Order of two Bloch levels at H in a body-centred cubic lattice with space group I23

A particle in the infinite continuum has H = −∇² + V, with

V = −4 C₁ − 4 C₂
C₁ = cos 2x cos y cos z + cyclic
C₂ = sin 3x sin 2y sin z + cyclic

Lengths are in units of a/2π and energies of (2πħ/a)²/2m, for a cube of side a. Reciprocal vectors G = (h, j, l) have integer entries with h + j + l even, and |G|² = h² + j² + l².

At Bloch vector k = (1, 0, 0), sector A is odd under (x, y, z) → (−x, −y, z) and (−x, y, −z). Sector B is even under (−x, −y, z) and (−y, −z, x). Bound their lowest levels, E_A and E_B, and Δ = E_B − E_A. “+ cyclic” adds the two images, under x → y → z → x, of all the terms before it in its sum.

Bounds and percentage ranges are rounded outwards (lower limits down, upper ones up), and each term in a sum's upper bound is rounded up. Percentages, and bounds on Δ for this V, come from the printed numbers.

Term by term V ≥ −(4×3 + 4×3) = −24, and subdividing the cell proves V ≥ v = −12.1.

Sector A has symmetrized waves of kinetic energy 1, 3, 3, …, of which eleven are needed.

function | kinetic energy t | mean square
f₁ = sin x | 1 | 1/2
f₂ = sin x cos y cos z | 3 | 1/8
f₃ = cos 2x sin 2y sin z | 9 | 1/8
f₄ = sin 2x cos 2y cos z | 9 | 1/8
f₅ = sin 2x cos y cos 2z | 9 | 1/8
f₆ = sin 3x cos y cos z | 11 | 1/8
f₇ = cos x sin y sin 3z | 11 | 1/8
f₈ = sin 3y sin 2z | 13 | 1/4
f₉ = cos 2x sin 3y sin 2z | 17 | 1/8
f₁₀ = cos 3x sin y sin 3z | 19 | 1/8
f₁₁ = cos 4x sin 2y sin z | 21 | 1/8

C₁f₁ = −(1/2) f₂ + (1/2) f₄ + (1/2) f₅ + (1/2) f₆
C₂f₁ = (1/2) f₃ + (1/2) f₇ + (1/2) f₈ − (1/2) f₉ − (1/2) f₁₀ − (1/2) f₁₁
Vf₁ = 2 f₂ − 2 f₃ − 2 f₄ − 2 f₅ − 2 f₆ − 2 f₇ − 2 f₈ + 2 f₉ + 2 f₁₀ + 2 f₁₁

So f₁ has energy θ = 1, and squared couplings (after normalization) w₂ = 2²/4 = 1, w₃ = 2²/4 = 1, w₄ = 2²/4 = 1, w₅ = 2²/4 = 1, w₆ = 2²/4 = 1, w₇ = 2²/4 = 1, w₈ = 2²/2 = 2, w₉ = 2²/4 = 1, w₁₀ = 2²/4 = 1 and w₁₁ = 2²/4 = 1. Orthogonal to f₁, H ≥ t + v ≥ 3 − 12.1 = −9.1. By the Schur complement, any E below −9.1 with Σ w/(t + v − E) ≤ θ − E is a lower bound. At E = −9.22 the sum is 1/0.12 + 3/6.12 + 2/8.12 + 2/10.12 + 1/14.12 + 1/16.12 + 1/18.12 ≤ 8.334 + 0.491 + 0.247 + 0.198 + 0.071 + 0.063 + 0.056 = 9.460, and θ − E = 10.22, so E_A ≥ −9.22. Temple's inequality gives nothing from f₁, since −9.1, the bound on the sector's second level, doesn't exceed θ. V averages 0 in f₂, so f₁ + u f₂ has energy (1 + u + 0.75 u²)/(1 + 0.25 u²), and u = −0.83 gives E_A ≤ 0.59.

Sector B starts at t = 1, 3, 3, …, of which eleven are needed.

function | t | mean square
g₁ = cos x + cos y + cos z | 1 | 3/2
g₂ = cos x cos y cos z | 3 | 1/8
g₃ = cos(2x + y) + cos(2x − y) + cyclic | 5 | 3
g₄ = cos(2x + z) + cos(2x − z) + cyclic | 5 | 3
g₅ = cos 2x cos 2y cos z + cyclic | 9 | 3/8
g₆ = sin 2x sin 2y sin z + cyclic | 9 | 3/8
g₇ = cos 3x cos y cos z + cyclic | 11 | 3/8
g₈ = sin 3x sin y sin z + cyclic | 11 | 3/8
g₉ = sin 3x sin 2y sin 2z + cyclic | 17 | 3/8
g₁₀ = sin 3x sin 3y sin z + cyclic | 19 | 3/8
g₁₁ = sin 4x sin 2y sin z + cyclic | 21 | 3/8

C₁g₁ = (3/2) g₂ + (1/4) g₃ + (1/4) g₄ + g₅ + (1/2) g₇
C₂g₁ = (1/2) g₆ + (1/2) g₈ + (1/2) g₉ + (1/2) g₁₀ + (1/2) g₁₁
Vg₁ = −6 g₂ − g₃ − g₄ − 4 g₅ − 2 g₆ − 2 g₇ − 2 g₈ − 2 g₉ − 2 g₁₀ − 2 g₁₁

Here θ = 1, and w₂ = 6²/12 = 3, w₃ = 1²×2 = 2, w₄ = 1²×2 = 2, w₅ = 4²/4 = 4, w₆ = 2²/4 = 1, w₇ = 2²/4 = 1, w₈ = 2²/4 = 1, w₉ = 2²/4 = 1, w₁₀ = 2²/4 = 1 and w₁₁ = 2²/4 = 1. E must stay below 3 − 12.1 = −9.1. At E = −9.5 the sum is 3/0.4 + 4/2.4 + 5/6.4 + 2/8.4 + 1/14.4 + 1/16.4 + 1/18.4 ≤ 7.500 + 1.667 + 0.782 + 0.239 + 0.070 + 0.061 + 0.055 = 10.374, and θ − E = 10.5, so E_B ≥ −9.5. Temple fails, as −9.1 ≤ θ. V averages 0 in g₂, so g₁ + u g₂ has energy (1 − u + 0.25 u²)/(1 + (1/12) u²), and u = 2 gives E_B ≤ 0.00.

So far −10.09 ≤ Δ ≤ 9.22, which leaves the order open. Now let P project on a sector's n functions of least kinetic energy, listed above or not. Ritz's upper bound ignores the rest. Schur's lower bound keeps the couplings to them, but lowers V to −12.1 among them. Aronszajn's lowers W = V + 12.1 ≥ 0 to WP(PWP)⁻¹PW, and also bounds the second level, which Temple's inequality needs.

sector | n | Ritz (upper) | Schur | Aronszajn | Temple | (upper − best lower)/splitting | time
A | 1 | 1.00 | −9.22 | −9.12 | no bound | 374% | 4 ms
A | 3 | 0.59 | −7.41 | −7.15 | no bound | 286% | 4 ms
A | 9 | 0.51 | −4.03 | −3.65 | no bound | 154% | 5 ms
A | 22 | 0.04 | −1.62 | −1.39 | no bound | 53% | 11 ms
A | 58 | −0.370 | −0.429 | −0.426 | −1.116 | 2.1% | 23 ms
A | 145 | −0.4027 | −0.4076 | −0.4075 | −0.5167 | 0.18% | 88 ms
A | 212 | −0.40604 | −0.40654 | −0.40653 | −0.42248 | 0.018% | 0.2 s
B | 1 | 1.00 | −9.50 | −9.16 | no bound | 375% | 4 ms
B | 3 | 0.01 | −8.25 | −7.40 | no bound | 274% | 4 ms
B | 8 | −2.26 | −4.57 | −3.96 | −16.41 | 63% | 14 ms
B | 18 | −2.96 | −3.22 | −3.19 | −3.93 | 8.5% | 6 ms
B | 43 | −3.103 | −3.116 | −3.116 | −3.203 | 0.48% | 10 ms
B | 100 | −3.11306 | −3.11319 | −3.11319 | −3.11489 | 0.0048% | 29 ms
B | 223 | −3.11316665 | −3.11316697 | −3.11316699 | −3.11317500 | 1.2×10⁻⁵% | 0.1 s

Hence −2.70712697 ≤ Δ ≤ −2.70663665, and B is lower. Among all the levels at this k (uncertified), E_A is shared by bands 4 to 6 and E_B is band 1.

First-order perturbation theory gives Δ = 0, missing the splitting. Second order gives 1 − 1/2 − 3/8 − 2/10 − 2/12 − 1/16 − 1/18 − 1/20 ≈ −0.4097 for A, which is provably too low, by 0.11% to 0.14% of |Δ|. For B it gives 1 − 3/2 − 4/4 − 5/8 − 2/10 − 1/16 − 1/18 − 1/20 ≈ −2.4931, which is provably too high, by about 23% of |Δ|.

By Hellmann–Feynman, ⟨C⟩ is a level's slope in that term's amplitude. Every term has mean 0 in f₁ and g₁. The means in the converged states are uncertified, and the last column is proved.

term | mean in state A | in state B | Δ without the term
C₁ | 0.34 | 1.61 | [0.155, 0.156]
C₂ | 0.33 | 0.12 | [−3.15, −3.14]

Removing C₁ reverses the order.